Cutting a 12-site piece of the triangular lattice into fragments: lower bounds in the attractive Hubbard model

The sites, with one orbital each, lie on a triangular grid:

   1       2
 3   4   5   6   7
       8   9  10
            11  12

The 20 nearest-neighbour bonds are 3–4–5–6–7, 8–9–10–11–12, 1–3, 1–4, 2–5, 2–6, 4–8, 5–8, 5–9, 6–9, 6–10, 7–10, 9–11 and 10–12. The Hamiltonian is H = −t Σ hᵢⱼ + U Σ nᵢ↑nᵢ↓, where hᵢⱼ = Σσ (c†ᵢσ cⱼσ + h.c.) hops along a bond. Here t = 1 and U = −4, so energies are in units of t.

We bound E₀, the lowest energy of this finite lattice model with 10 electrons, using interacting pieces of at most six sites.

Bounds are rounded outwards (lower ones down, upper ones up, after a tiny safety margin that can shift even round values). Gaps and percentages come from the printed numbers.

From above, the best determinant found gives −28.200 and a Lanczos vector of spin 0 over 627,264 determinants gives E₀ ≤ −29.999, with a hopping energy of −16.0. For a lower bound, put xᵢ = nᵢ − 1 and qᵢ = xᵢ²/2. Since Σxᵢ = −2, the on-site terms equal −4Σqᵢ + 4, and any multiple μ(Σxᵢ + 2) can be subtracted. If H is cut into pieces, E₀ is at least the sum of their lowest eigenvalues, each taken over all electron numbers N and spins S (Anderson's bound).

Start with the bonds. Each term is shared equally among those of the 20 pieces that contain it. Here μ = −1.8, which leaves a constant of 7.6. Like pieces share a row.

piece | how many | N, S | energy ≥
−h₁₃ − 2(q₁ + q₃) + 0.9(x₁ + x₃) | 1 | 0, 0 | −3.801
−h₁₄ − 2q₁ − q₄ + 0.9x₁ + 0.45x₄ | 2 | 2, 0 | −2.980
−h₂₅ − 2q₂ − 0.8q₅ + 0.9x₂ + 0.36x₅ | 5 | 2, 0 | −2.947
−h₄₅ − q₄ − 0.8q₅ + 0.45x₄ + 0.36x₅ | 1 | 2, 0 | −2.504
−h₄₈ − q₄ − (4/3)q₈ + 0.45x₄ + 0.6x₈ | 1 | 2, 0 | −2.677
−h₅₆ − 0.8(q₅ + q₆) + 0.36(x₅ + x₆) | 5 | 2, 0 | −2.440
−h₅₈ − 0.8q₅ − (4/3)q₈ + 0.36x₅ + 0.6x₈ | 4 | 2, 0 | −2.627
−h₁₁,₁₂ − (4/3)q₁₁ − 2q₁₂ + 0.6x₁₁ + 0.9x₁₂ | 1 | 0, 0 | −3.167

So E₀ ≥ 7.6 − 3.801 − 2×2.980 − 5×2.947 − 2.504 − 2.677 − 5×2.440 − 4×2.627 − 3.167 = −47.952. The pieces' ground states disagree: ⟨q₁₁⟩ is 0.319 in {9, 11} but 0.500 in {11, 12} (the symmetry-averaged trial state has 0.372). Moving a little of a term to the piece where it contributes the higher energy raises the sum.

The next table tunes the shares, then adds a free-electron piece that spans the whole graph (its minimum is −Σ|one-electron levels|), and then lets overlapping pieces trade terms Sᵢ·Sⱼ, xᵢxⱼ and longer hops that cancel in the sum. Each entry has its own tuned μ. A piece that lies inside a larger one is dropped.

pieces | how many | sites in each | equal | tuned | free piece | trades | gap/hopping energy | seconds
bonds | 20 | 2 | −47.83 | −46.49 | −35.92 | −35.92 | 37% | 3.1
stars (a site and its neighbours) | 5 | 5–6 | −32.31 | −30.87 | −30.87 | −30.73 | 4.6% | 14
connected triples | 39 | 3 | −39.87 | −36.55 | −33.89 | −33.57 | 22% | 11
triangles | 9 | 3 | −37.24 | −36.80 | −33.89 | −33.88 | 24% | 1.2
connected sets of four | 73 | 4 | −38.27 | −32.70 | −32.43 | −32.15 | 13% | 160
fused triangles (joined in pairs where they share a bond) | 8 | 3–4 | −34.63 | −33.26 | −32.72 | −32.68 | 17% | 1.3

For the stars, the three steps remove 62%, 0% and 6% of the equal shares' gap.

Here is a whole certificate on the stars, with the shares from the column “tuned” rounded. Here μ = −0.02, which leaves a constant of 4.04. A piece's slack is its mean in the trial state less its bound.

piece | copies | N, S | energy ≥ | slack
−(h₁₃ + h₁₄ + h₃₄) − 0.42h₄₅ − 0.61h₄₈ + 0.06h₅₈ − 4(q₁ + q₃) − 3.9q₄ + 0.01q₅ − 0.02q₈ + 0.02(x₁ + x₃) − 0.04x₄ + 0.05x₅ + 0.1x₈ | 1 | 4, 0 | −8.318 | 0.071
−0.8h₂₅ − 0.17h₂₆ − 0.58h₄₅ − 0.39h₄₈ − 0.53h₅₆ − 1.01h₅₈ − 0.69h₅₉ − 0.23h₆₉ − 0.65h₈₉ − 1.84q₂ − 0.1q₄ − 3.97q₅ − 0.16q₆ − 3.63q₈ − 1.18q₉ + 0.06(x₂ + x₄) + 0.01x₅ + 0.02x₆ − 0.08x₈ − 0.04x₉ | 1 | 4, 0 | −8.119 | 0.303
−0.2h₂₅ − 0.83h₂₆ − 0.44(h₅₆ + h₆₉) − 0.07h₅₉ − 0.88h₆₇ − 0.49h₆,₁₀ − 0.21h₇,₁₀ − 0.08h₉,₁₀ − 2.16q₂ − 4.13q₆ − 2.32q₇ − 0.05(q₉ + q₁₀) − 0.04(x₂ + x₇) − 0.03x₅ + 0.02x₉ − 0.02x₁₀ | 1 | 4, 0 | −6.264 | 0.170
−0.03h₅₆ − 0.05h₅₈ − 0.24h₅₉ − 0.2h₆₉ − 0.01h₆,₁₀ − 0.35h₈₉ − 0.23h₉,₁₀ − 0.27h₉,₁₁ + 0.01h₁₀,₁₁ − 0.04(q₅ + q₁₁) + 0.01q₆ − 0.35q₈ − 2.34q₉ − 0.01(x₅ + x₆) + 0.07x₉ + 0.01x₁₀ + 0.02x₁₁ | 1 | 6, 0 | −2.120 | 0.153
−0.12h₆₇ − 0.13h₆₉ − 0.5h₆,₁₀ − 0.79h₇,₁₀ − 0.69h₉,₁₀ − 0.73h₉,₁₁ − 1.01h₁₀,₁₁ − (h₁₀,₁₂ + h₁₁,₁₂) + 0.28q₆ − 1.68q₇ − 0.43q₉ − 3.95q₁₀ − 3.96q₁₁ − 4q₁₂ + 0.01x₆ + 0.06x₇ − 0.03x₉ + 0.03x₁₀ + 0.02x₁₂ | 1 | 4, 0 | −10.095 | 0.180

So E₀ ≥ 4.04 − 8.318 − 8.119 − 6.264 − 2.120 − 10.095 = −30.876. The slacks add up to 0.877, which is this certificate's gap, and 35% of that lies in the piece on {2, 4, 5, 6, 8, 9}. The best entry in the table of all the cuts gives −30.73 ≤ E₀ ≤ −29.999.